A moment bootstrap for the t–J model on a chain with four-rings and four sites per cell at n = 3/4

Spin-½ electrons move on an infinite one-dimensional lattice with sites A, B, C and D in each cell, and the operators c are projected so that no site is doubly occupied. Each cell's bonds, with the far end's cell offset in brackets, are of four types:
  α: A–D, C–D
  β: B–D
  γ: A–B(1), B–C(1)
  δ: B–B(1)
Coordination numbers are 2 for A and C, 5 for B, and 3 for D.

  H = Σ_bonds [−t T_ij + J(S_i·S_j − (1/4) n_i n_j)],

with T_ij = Σ_σ (c†_iσ c_jσ + h.c.), n_i = n_i↑ + n_i↓ and S_i the spin at i. Here t = 1 and J = 0.3. There are n = 3/4 electrons per site, or 3 per cell, and e is the ground-state energy per site. Which families of operators raise the lower bound on e most?

Bounds on e are rounded outwards (lower ones down, upper ones up). Gaps and percentages come from the rounded bounds.

For any operators O_a, the matrix ⟨O_a† O_b⟩ is positive semidefinite. The expectation values (moments) of a ground state averaged over the symmetries of H obey this. So the least energy of all symmetric moments that do, and that have the given density, is a lower bound, which a sum of squares certifies. Sites are named by position, so B1 is site B of cell 1. The equations of motion
  [c↑(A0), H] = −[c↑(D0) + c↑(B1)] − 0.075 [n(D0) + n(B1)] c↑(A0) + 0.15([S(D0) + S(B1)]·σ c(A0))↑ + 0.5 n(A0) [c↑(D0) + c↑(B1)] − (S(A0)·σ [c(D0) + c(B1)])↑,
  [c↑(B1), H] = −[c↑(A0) + c↑(B0) + c↑(D1) + c↑(B2) + c↑(C2)] − 0.075 [n(A0) + n(B0) + n(D1) + n(B2) + n(C2)] c↑(B1) + 0.15([S(A0) + S(B0) + S(D1) + S(B2) + S(C2)]·σ c(B1))↑ + 0.5 n(B1) [c↑(A0) + c↑(B0) + c↑(D1) + c↑(B2) + c↑(C2)] − (S(B1)·σ [c(A0) + c(B0) + c(D1) + c(B2) + c(C2)])↑,
  [c↑(D0), H] = −[c↑(A0) + c↑(B0) + c↑(C0)] − 0.075 [n(A0) + n(B0) + n(C0)] c↑(D0) + 0.15([S(A0) + S(B0) + S(C0)]·σ c(D0))↑ + 0.5 n(D0) [c↑(A0) + c↑(B0) + c↑(C0)] − (S(D0)·σ [c(A0) + c(B0) + c(C0)])↑
suggest which O to try, with σ the Pauli matrices.

Positive density matrices on single bonds, kept throughout, give e ≥ −1.0282. At that optimum the amplitudes g = ⟨c†_i↑ c_j↑⟩ around site B have Σg² = 0.159² + 2 × 0.136² + 2 × 0.238² ≈ 0.176, within Pauli's limit ⟨n↑⟩(1 − ⟨n↑⟩) = 0.262 × 0.738 ≈ 0.193. Operators are taken from windows: those of radius 0 to 2, counted in bonds, around the sites A0 B1 hold 2, 7 and 15 sites. Taking as O every c_i and c†_i in the largest window gives −0.9958. That optimum has Σg² = 0.143² + 2 × 0.125² + 2 × 0.144² ≈ 0.093. The site is empty, spin up or spin down with probabilities 0.292, 0.354 and 0.354, and Cauchy–Schwarz limits Σg² to 0.292 × 0.354 ≈ 0.103. With windows of radius 0, 1 and 2 this bound is −1.0282, −1.0057 and −0.9958.

Upper bounds come from trial states. Uncorrelated sites, filled at random, have energy −81/1280. A Fermi sea with one fixed spin direction on each site (a net spin of 0.38 per site) gives e ≤ −0.5535. Matrix-product states of bond dimension 16, 40 and 100 give e ≤ −0.6597, −0.6741 and −0.6770. A gap is the distance from a lower bound to −0.6770, relative to the energy −81/1280 + 0.6770 ≈ 0.6137 gained over the uncorrelated sites.

Each round now tries every remaining family and keeps the best. One-site operators fill the window of radius 2, and the others that of radius 1, which has 7 bonds. Here a pair i, j is a bond; a triple i, j, k is any three connected sites; l is two bonds from i; ñ_i = n_i − 2/3. Adjoints and all spin components are included. The 5-site ρ is the density matrix of the sites A0 B0 D0 B1 C1. A ground state also has ⟨[H, O]⟩ = 0, which is tried for number-conserving O of low degree whose equation needs no new moments. Trials above a size limit were skipped. Each entry is the rise of the rounded lower bound, in percent of the distance 0.3188 from −0.9958 to the upper bound, and 0 stands for anything under 0.05.
family | new moments at first | round 1 | round 2 | round 3 | round 4 | round 5
{n_i, S_i, c†_i c_j} | 196 | 39.0 | 0.9 | 0.3 | 0.2 | 0
c_i c_j | 32 | 0 | 1.6 | 0.2 | 0.1 | 0
ñ_i c_j | 129 | 23.7 | 2.3 | 1.0 | 0.9 | kept
S_i c_j | 166 | 69.0 | kept | kept | kept | kept
S_i S_j | 35 | 7.8 | 0 | 0 | 0 | 0
ñ_i ñ_j | 21 | 0 | 0 | 0 | 0 | 0
c†_i c_j c_k | 1131 | 15.8 | not tried | not tried | not tried | not tried
c†_i c_l | 96 | 0 | 0 | 0 | 0 | 0
S_i c_l | 286 | 0.1 | 3.8 | 1.3 | kept | kept
S_i S_l | 67 | 0 | 0 | 0 | 0 | 0
5-site ρ | 545 | 64.8 | 5.4 | kept | kept | kept
⟨[H, O]⟩ = 0 | 0 | no equations | no equations | 0 | 0 | 0.2
Once S_i c_j is in, the gain from S_i c_l grows from 0.1% to 3.8%. Once S_i c_j is in, the gain from c_i c_j grows from 0% to 1.6%. Most of what 5-site ρ offered in round 1 is also supplied by S_i c_j. Most of what {n_i, S_i, c†_i c_j} offered in round 1 is also supplied by S_i c_j.

In the ladder each row adds to those above it. The last columns are some uncertified means at one optimum. Sums and limits use their unrounded values.
added | moments | largest matrix | seconds for this solve alone | lower bound | gap | T_ij on α | T_ij on β | T_ij on γ | S_i·S_j on γ | T_ij on δ | Σg² | its Cauchy–Schwarz limit
bonds only | 15 | 2 | <0.1 | −1.0282 | 57% | 0.364 | 0.635 | 0.545 | −0.276 | 0.952 | 0.176 | 0.125
c_i | 44 | 15 | <0.1 | −0.9958 | 52% | 0.490 | 0.574 | 0.499 | −0.371 | 0.578 | 0.093 | 0.103
S_i c_j | 210 | 29 | <0.1 | −0.7758 | 16% | 0.427 | 0.484 | 0.443 | −0.136 | 0.354 | 0.055 | 0.111
5-site ρ | 711 | 30 | 0.5 | −0.7585 | 13% | 0.423 | 0.428 | 0.437 | −0.125 | 0.379 | 0.053 | 0.112
S_i c_l | 1070 | 51 | 1 | −0.7542 | 13% | 0.414 | 0.416 | 0.442 | −0.116 | 0.385 | 0.054 | 0.113
ñ_i c_j | 1282 | 65 | 2 | −0.7513 | 12% | 0.413 | 0.416 | 0.437 | −0.120 | 0.381 | 0.053 | 0.113
⟨[H, O]⟩ = 0 | 1282 | 65 | 2 | −0.7507 | 12% | 0.413 | 0.419 | 0.434 | −0.119 | 0.384 | 0.053 | 0.113
A spin with five neighbours has Σ_j S_i·S_j ≥ −1.75. In the row 'c_i', site B holds a spin with probability 0.708, which allows −1.239, yet the sum is −1.689. The later rows respect this to 0.01 at that site.

From the bound −0.7507 after round 5, leaving out c_i costs 0.0356; S_i c_j costs 0.0240; 5-site ρ costs 0.0058; S_i c_l costs 0.0041; ñ_i c_j costs 0.0035; ⟨[H, O]⟩ = 0 costs 0.0006.

The gap 0.0737 of the best bound splits among the terms of H by the difference of their uncertified means:
term | coefficient per site | mean in the bound | in the best trial state | part of the gap
T_ij on α bonds | −0.5 | 0.413 | 0.327 | 0.043
S_i·S_j on α bonds | 0.15 | −0.293 | −0.252 | 0.006
n_i n_j on α bonds | −0.0375 | 0.552 | 0.587 | −0.001
S_i·S_j on β bonds | 0.075 | −0.073 | −0.055 | 0.001
T_ij on γ bonds | −0.5 | 0.434 | 0.422 | 0.006
S_i·S_j on γ bonds | 0.15 | −0.119 | −0.093 | 0.004
T_ij on δ bonds | −0.25 | 0.384 | 0.339 | 0.011
S_i·S_j on δ bonds | 0.075 | −0.065 | −0.029 | 0.003
Four smaller terms, not listed, make up 0.001.

Result: −0.7507 ≤ e ≤ −0.6770, a gap of 12%. The best mean-field energy found, −0.5535, is too high by 0.1235 to 0.1972.